An exciton in a polarizable monolayer in a magnetic field

The Rytova–Keldysh attraction with screening length r₀ = 0.5 is v = ∫₀^∞ e^(−t) dt/√(r² + 0.25t²). In excitonic units the relative motion in the continuum plane has H = −½∇² + V, with V = −v + 0.0002r² for equal masses and zero pseudomomentum in a field B = 0.04. Enclose E, the lowest level with angular momentum m = 1.

Bounds are rounded outwards (lower ones down, upper ones up), and coefficients so as to lower each tangent and raise the parabola. Gaps and percentages come from the printed numbers.

On radial functions, with measure r dr, H = −½(d²/dr² + (1/r)d/dr) + 0.5/r² + V. Near 0, v ≈ 2 ln(0.5615/r) + 4r, and far out v ≈ 1/r − 0.25/r³. Since V ≥ −1/r, the Coulomb level with no nodes, n = 3/2, gives E ≥ −1²/(2·1.5²) = −2/9. V is convex in 1/r, so it lies above its tangent at r = 2.5, −0.0172 − 0.9224/r. Hence E ≥ −0.0172 − 0.9224²/(2·1.5²) ≥ −0.2063. V is concave in r², so it lies below the parabola −0.358 + 0.007182r² that touches at r = 4.1. Its frequency is ω = √0.014364, so E ≤ −0.358 + 2ω ≤ −0.1183.

The positive function ψ = r (r + 1.8)^(0.378) exp(−0.68r) has
  Hψ/ψ = V − 0.2312 + 0.705/r + 0.57204/(r + 1.8) + 0.117558/(r + 1.8)².
Interval arithmetic shows that this exceeds −0.198 everywhere, so by Barta's theorem E does too.
Some values, each from the unrounded v:
r | r·v | V | tangent | parabola | Hψ/ψ
0.1 | 0.379 | −3.79 | −9.24 | −0.358 | 3.36
0.3 | 0.637 | −2.12 | −3.09 | −0.357 | 0.296
0.8 | 0.846 | −1.06 | −1.17 | −0.353 | −0.170
2 | 0.955 | −0.477 | −0.478 | −0.329 | −0.197
3 | 0.977 | −0.324 | −0.325 | −0.293 | −0.196
5 | 0.991 | −0.193 | −0.202 | −0.178 | −0.197
8 | 0.996 | −0.112 | −0.133 | 0.102 | −0.195
20 | 0.999 | 0.0300 | −0.0633 | 2.51 | −0.139

Temple's E ≥ ⟨H⟩ − variance/(ρ − ⟨H⟩) needs a floor ρ under all but one level of m = 1. The tangent at r = 5.8, with n = 5/2, gives 0.0178 − 1.058²/(2·2.5²) ≥ −0.0718. That is used as ρ. The trial φ = r (1 + 0.86r)exp(−0.86r) has Hφ = r (1.4792 − 0.318028r)exp(−0.86r) + Vφ, so ⟨H⟩ ≈ 0.18490 − 0.37993 + 0.00237 = −0.19266, the first term being kinetic, with variance 0.00200. Subtracting 0.00200/0.121 gives E ≥ −0.210.

Lehmann's and Ritz's bounds from r (1 + αr)exp(−αr), with a geometric sequence of α chosen afresh in each row. The moments (uncertified) are Ritz's, and the variance is that of the mixture with the highest Temple bound. Gaps are relative to the last ⟨v⟩.
functions | first α | ratio | ⟨r⟩ | ⟨v⟩ | variance | lower | upper | gap/⟨v⟩ | seconds, given the α
1 | 0.86 | – | 3.14 | 0.380 | 0.0020 | −0.210 | −0.192 | 0.049 | 0.01
2 | 0.75 | 2 | 3.33 | 0.370 | 2.4e-4 | −0.1962 | −0.1942 | 0.0054 | 0.01
3 | 0.75 | 2 | 3.34 | 0.369 | 4.5e-5 | −0.19456 | −0.19423 | 8.9e-4 | 0.01
5 | 0.4 | 2 | 3.31 | 0.372 | 8.2e-6 | −0.194297 | −0.194235 | 1.7e-4 | 0.02
8 | 0.5 | 1.5 | 3.32 | 0.371 | 3.4e-7 | −0.1942660 | −0.1942634 | 7.0e-6 | 0.03
12 | 0.6 | 1.3 | 3.32 | 0.371 | 4.7e-8 | −0.19426413 | −0.19426376 | 1.0e-6 | 0.05
17 | 0.4 | 1.3 | 3.32 | 0.371 | 1.3e-9 | −0.1942638032 | −0.1942637933 | 2.7e-8 | 0.06

So −0.1942638032 ≤ E ≤ −0.1942637933. Half of the variance comes from r < 0.55 with one function, and from r < 0.039 with 17. Relative to ⟨v⟩, the earlier lower bounds fall short of the best upper one by 7.5% (Coulomb), 3.2% (tangent) and 1.0% (Barta).

Varying B:
B | tangent | parabola | lower | upper
0.014 | −0.2074 | −0.1212 | −0.19669 | −0.19667
0.028 | −0.2069 | −0.12 | −0.19567 | −0.19565
0.04 | −0.2063 | −0.1183 | −0.19427 | −0.19426
0.056 | −0.2052 | −0.1151 | −0.19173 | −0.19171
0.112 | −0.1985 | −0.0983 | −0.17748 | −0.17747